Branching on symmetry in a 2-RDM bound: 6 electrons in 5 orbitals of triplet azete

Triplet azete (C₃H₃N, SMILES C1=CN=C1, with its heavy atoms numbered from the left). Bond lengths in Å: C1–C2, C1–C4 1.43; C2–N, N–C4 1.38. We keep 6 electrons in 5 localized ROHF/6-31G orbitals of the triplet, and freeze the other 22. Filled in the mean field: 1 = sp(N), 2 = p(C1) + p(C2) + p(N) + p(C4). Half filled: 3 = p(C1) − p(N), 4 = p(C2) − p(C4). Empty: 5 = p(C1) − p(C2) + p(N) − p(C4).

H = Σ h_pq E_pq + ½ Σ (pq|rs)(E_pq E_rs − δ_qr E_ps), where E_pq = a_p†a_q + b_p†b_q, and a and b annihilate up and down electrons. Our bounds are for this finite model, defined by these rounded integrals, with h_pq = h_qp, (pq|rs) = (qp|rs) = (rs|pq) and all others zero. All energies are in millihartree.
h11 = −2725, h22 = −2224, h33 = −2156, h44 = −1811, h55 = −1717, h12 = 18, h13 = 12, h15 = 35, h23 = 334, h25 = −97, h35 = 292
(11|11) = 772, (11|22) = 348, (11|33) = 450, (11|44) = 281, (11|55) = 347, (22|22) = 379, (22|33) = 376, (22|44) = 361, (22|55) = 382, (33|33) = 440, (33|44) = 307, (33|55) = 386, (44|44) = 405, (44|55) = 370, (55|55) = 410
(12|12) = 17, (13|13) = 50, (14|14) = 1, (15|15) = 23, (23|23) = 102, (24|24) = 87, (25|25) = 61, (34|34) = 4, (35|35) = 106, (45|45) = 93
(11|12) = −3, (11|13) = −14, (11|15) = −25, (11|23) = −152, (11|25) = 55, (11|35) = −150, (22|12) = −1, (22|13) = 3, (22|15) = −1, (22|23) = −12, (22|25) = 4, (22|35) = −12, (33|12) = 1, (33|13) = −2, (33|15) = −4, (33|23) = −45, (33|25) = 61, (33|35) = −37, (44|12) = −2, (44|13) = 1, (44|15) = 3, (44|25) = −53, (44|35) = −10, (55|12) = −1, (55|13) = 4, (55|15) = 1, (55|23) = 6, (55|25) = 10, (55|35) = 7
(12|13) = −28, (12|15) = 18, (12|23) = 3, (12|25) = 2, (12|35) = 3, (13|15) = −31, (13|23) = 7, (13|25) = 1, (13|35) = 7, (14|24) = −3, (14|45) = 4, (15|23) = 9, (15|25) = −2, (15|35) = 9, (23|25) = −2, (23|35) = 100, (24|34) = 9, (24|45) = −87, (25|35) = 9, (34|45) = −9

We want a narrow window on the energy E of the lowest triplet. Does symmetry help more than further positivity conditions? The variational 2-RDM (two-electron reduced density matrix) lower bound, or bootstrap, is a semidefinite program. Its unknowns are the one- and two-body moments (expectation values), and it minimizes ⟨H⟩ under conditions that the true state meets. The moments that it finds, the minimizer, need not be those of any state. They can be taken real, and averaged over spin rotations and the changes of orbitals' signs that leave H unchanged. For an open shell, averaging over rotations makes the program smaller but the bound weaker. We start with the sum rules ⟨N⟩ = 6, ⟨E_pq N⟩ = 6⟨E_pq⟩ and ⟨S²⟩ = 2, and with ⟨O†O⟩ ≥ 0 for every O that removes two electrons (the P condition), adds two (Q) or moves one (G). Our plan from the start is to branch on a symmetry. In the first step we compare that with some cheap conditions, and then we set a target for the gap. At each later step we try further conditions, going on to larger ones, up to a limit, if none gains much. We shortlist them by their results, and from that list keep the cheapest that meets the target, or else the cheapest that gains at least three quarters as much as the best.

For orbital 1, say, n1 = E11, m1 = 2 − n1, q1 = n1 − 1, S1 is its spin, and z1, s1 and d1 project on zero, single and double occupation. A configuration lists the number of electrons in each orbital. The upper bound comes from a trial state, here the lowest triplet eigenvector, at −8402.502. Its main configurations, with their weights rounded down, are 22110 91.1%, 21111 7.5%, 20112 0.73%, 22011 0.29%, 21210 0.09%, 02211 0.06%. Numbers are computed in floating point unless they are called proved. Proved bounds are rounded outwards. Unproved energies and gains can be off by 1 in their last digit, as we round them so that they add up. Working uses the printed numbers, an expectation value given without working uses the unrounded moments, and a 0 may be a small number rounded.

Step 1. P, Q and G give −8413.516, which leaves a gap of 11.014. We show a few of the moments, rounded, in units of 10⁻⁴. We mostly pick ones that differ a lot from the trial state's, or that a test below depends on.
moment | meaning | trial state | minimizer
d5 | orbital 5 doubly occupied | 78 | 341
z2 | orbital 2 empty | 74 | 306
m2q4 | holes in orbital 2 times excess electrons in orbital 4 | 0 | −1
S3·S4 | spin correlation of orbital 3 and orbital 4 | 1735 | 2432
E52 | an electron from orbital 2 to orbital 5 | −27 | −50
E42² | a pair from orbital 2 to orbital 4 | 0 | −202
E52² | a pair from orbital 2 to orbital 5 | −1635 | −2323
Against the trial state, the minimizer changes the terms of H that move no electrons by +15.76. Among the others, it saves most on moving an electron from orbital 2 to orbital 5 (−13.62), then a pair from orbital 2 to orbital 5 (−4.20).

To find the numbered tests, we scan thousands of simple inequalities at the minimizer, and pick a few that it breaks, favouring short ones with a large estimated gain. For contrast, we sometimes add one that it meets.

(1) An orbital that is empty or doubly occupied acts as a spin ½ (Anderson's pseudospin), which adding a pair flips. W = ¼[(n2 − 1)(n4 − 1) − (E24² + E42²)] is a product of the pseudospins of orbitals 2 and 4. It is ¼ or −¾ if neither is singly occupied, and otherwise 0. So W ≤ ¼(1 − s4).
⟨¼(1 − s4) − W⟩ = ⟨¼ − ¼ q4 − ¼ s4 + ¼ m2q4 + ½ E42²⟩ = 2500 − ¼(−29) − ¼(9872) + ¼(−1) + ½(−202) = −62, which is impossible. The trial state gives 0.

Erdahl's T1 condition is ⟨O†O + OO†⟩ ≥ 0 for any sum O of products of three annihilators. The three-body terms cancel. Braces limit O to some orbitals. We can ask that a few orbitals have a positive reduced density matrix, with only the electron numbers and spins that the other orbitals can complete. Its higher moments are new unknowns, shared with any other condition on those orbitals.
A condition's cost is its number of Lagrange multipliers: one for an equation or inequality, and r(r + 1)/2 for each spin block with r rows, which makes 1000 for P, Q and G. Its least eigenvalue is that of its matrix at the current minimizer, in the moments' units, with a row for each distinct product of operators. Its gain is the rise in the bound when we add it and solve again. A density matrix has a row for each allowed state. Higher moments are chosen to make the least eigenvalue as large as possible, even where kept conditions share them.
To search for good orbitals for a type of condition, we estimate the gains of many choices, solve with up to three of the most promising, and list the best. Other candidates may just take the orbitals of a numbered test. In all we solve with 8 conditions, and list 4.
condition | cost | least eigenvalue | gain
density matrix of {2,4} | 14 | −42 | 0.819
(1) for every choice of orbitals | 20 | – | 2.140
T1 on {2,3,5} | 37 | −110 | 3.197
density matrix of {2,3,5} | 76 | −22 | 4.802

Now consider symmetry. Every term of H changes the number of electrons in {4} by an even amount, so an eigenstate can be taken to have a definite parity there, which is that of the number of singly occupied orbitals.
{4} is odd in the trial state, which requires −1 + s4 = 0. The minimizer has ⟨−1 + s4⟩ = −10000 + 9872 = −128, which shows that it mixes in the other parity.

We can add the density matrix of such a set with both parities, or branch: solve once with only its even states and once with only its odd ones, and take the lower of the two bounds.
orbitals | both parities | even | odd | gain
{4} | −8413.516 | −8238.883 | −8411.264 | 2.252
As planned, we branch on {4}, which gains less than the best of the conditions above, even though we put a low cap on their cost. Adding all of T1 instead would gain 5.754 at a cost of 875. The even branch is already above the trial state, so only the odd one needs more work, and its gap is 8.762. We set a target of 1.5. From now on, a density matrix keeps only the states that can occur in that branch.

Step 2.
moment | meaning | trial state | minimizer
d5 | orbital 5 doubly occupied | 78 | 386
n5 | electrons in orbital 5 | 953 | 1020
S3·S4 | spin correlation of orbital 3 and orbital 4 | 1735 | 2465
E52 | an electron from orbital 2 to orbital 5 | −27 | −51
E53² | a pair from orbital 3 to orbital 5 | 4 | −259

T2 is like T1, but for products of a creator followed by two annihilators. The negative eigenvalues of the whole T1 matrix, over spin orbitals, add up to −2799 in those units, with most weight on products of the orbitals 345 (33%), 234 (32%), 235 (10%) and 245 (9%). Those of T2 add up to −11802, led by 5†25 (8%), 4†35 (8%), 4†23 (8%) and 2†34 (7%).

(2) The spin of orbital 2 can couple to orbital 5 only while that holds one electron, and S2·S5 is −¾ in a singlet and ¼ in a triplet. So S2·S5 ≤ ¼ s5.
⟨¼ s5 − S2·S5⟩ = ¼(248) − 87 = −25, which is impossible. The trial state gives 10.1.

(3) W = ¼[(n3 − 1)(n5 − 1) − (E35² + E53²)] is a product of the pseudospins of orbitals 3 and 5. It is ¼ or −¾ if neither is singly occupied, and otherwise 0. So W ≤ ¼(1 − s3).
⟨¼(1 − s3) − W⟩ = ⟨¼ + ¼ q3 − ¼ s3 − ¼ q3n5 + ½ E53²⟩ = 2500 + ¼(25) − ¼(9817) − ¼(−98) + ½(−259) = −53, which is impossible. The trial state gives 17.3. Mixing in 53/70.3 ≈ 75% of the trial state would repair it, so alone it can close at most that much of the gap.

(4) This tests the amplitude for moving an electron from orbital 2 to orbital 5 with the T2 operators u = E43a5 and v = E42a3, writing (u,v) for ⟨u†v + vu†⟩.
(u,u) = ⟨½ − ½ q3 + ½ q4 − ½ q3q4 + ½ q3n5 − ½ q4n5 − 2 S3·S4⟩ = 5000 − ½(25) + ½(0) − ½(0) + ½(−98) − ½(0) − 2(2465) = 8.5
(v,v) = ⟨½ + ½ q3 − ½ q4 − ½ m2q3 + ½ m2q4 − ½ q3q4 − 2 S2·S4⟩ = 5000 + ½(25) − ½(0) − ½(64) + ½(0) − ½(0) − 2(−5) = 4990.5
(u,v) = ⟨½ E32E53 − ½ E42E54⟩ = ½(−2341) − ½(2199) = −2270
For O = 3u + v, (O,O) = 9(8.5) + 4990.5 + 6(−2270) = −8553, which is impossible. The trial state gives 6552.

(5) Let T = S1 + S3 + S5, the spin of orbitals 1, 3 and 5, and X = s3 − s1 − s5. If just 3 is singly occupied, X = 1 and a spin is left over, so T² ≥ ¾. Otherwise X ≤ 0. So T² ≥ ¾X.
⟨T² − ¾X⟩ = ⟨(3/2) s1 + (3/2) s5 + 2 S1·S3 + 2 S1·S5 + 2 S3·S5⟩ = (3/2)(6) + (3/2)(248) + 2(−5) + 2(−3) + 2(−117) = 131, so it holds. The trial state gives 1133.

T2′ extends T2 by letting each of its two squares add its own single annihilators, on any of the same orbitals, to O. Three sets in braces give the orbitals for each of O's three factors. A triangle inequality says that the probabilities of an occupation pattern on three spin orbitals and of its opposite have a nonnegative sum.
We solve with 18 conditions, and list 12.
condition | cost | least eigenvalue | gain
(3) alone | 1 | – | 0.384
(4) with any coefficients | 3 | −871 | 1.560
density matrix of {2,5} | 14 | −17 | 0.585
density matrix of {3,5} | 14 | −31 | 0.517
(2) for every choice of orbitals | 20 | – | 0.188
T1 on {2,3,5} | 37 | −113 | 2.457
T2′ on {2,5}†{2}{5} | 39 | −25 | 0.178
density matrix of {2,3,5} | 70 | −24 | 2.831
T2′ on {2,5} | 81 | −50 | 0.542
(4) for every choice of orbitals | 120 | – | 1.393
T1 on {2,5}{2,3,5}{3,4,5} | 146 | −471 | 3.074
all triangle inequalities | 240 | −2.1 | 0.004
We keep T1 on {2,3,5}, and the gap falls to 6.305.

Step 3.
moment | meaning | trial state | minimizer
m2 | holes in orbital 2 | 915 | 1095
S2·S3 | spin correlation of orbital 2 and orbital 3 | −27 | −85
S3·S5 | spin correlation of orbital 3 and orbital 5 | −33 | −96
E52 | an electron from orbital 2 to orbital 5 | −27 | −39
E52² | a pair from orbital 2 to orbital 5 | −1635 | −2084

The negative eigenvalues of T1 add up to −273, led by 245 (25%), 145 (15%), 345 (13%) and 234 (9%). Those of T2 add up to −1603, led by 5†45 (10%), 2†24 (8%), 5†35 (6%) and 5†25 (6%).

We solve with 11 conditions, and list 6.
condition | cost | least eigenvalue | gain
T1 on {1}{5}{1,2,3} | 18 | −8.6 | 0.090
T1 on {2,4,5} | 37 | −17 | 0.169
T2′ on {1,4} | 81 | −11 | 0.016
density matrix of {2,3,4,5} | 102 | −31 | 6.009
T1 on {2,5}{2,3,5}{3,4,5} | 146 | −34 | 0.617
all triangle inequalities | 240 | −4.2 | 0.012
We keep the density matrix of {2,3,4,5}, and the gap falls to 0.296.

That meets the target. Without branching, the same additions and the density matrix of {4} with both parities would leave 0.296. For comparison, the odd branch would leave 5.204 with all of T1 at a cost of 875, or 0.467 with all of T2′ at a cost of 10455.

For the member of the multiplet with Sz = S, which S₊ annihilates, instead of the average over rotations, P, Q and G alone would cost 2795 and leave an energy gap of 0.000.

For the conditions that we kept, the Lagrange multipliers write H as a constant plus terms with nonnegative expectation values (a sum-of-squares certificate, too long to print). Rounding them and the trial state, checking in exact arithmetic and rounding the result outwards proves that the even branch is at least −8238.884, and that −8402.798 ≤ E ≤ −8402.502.
Evaluating the certificate in the trial state shows where the remaining gap is, rounded so as to add up: 0.055 in Q, 0.171 in G and 0.070 in the density matrix of {2,3,4,5}. The other conditions have under 0.001 each.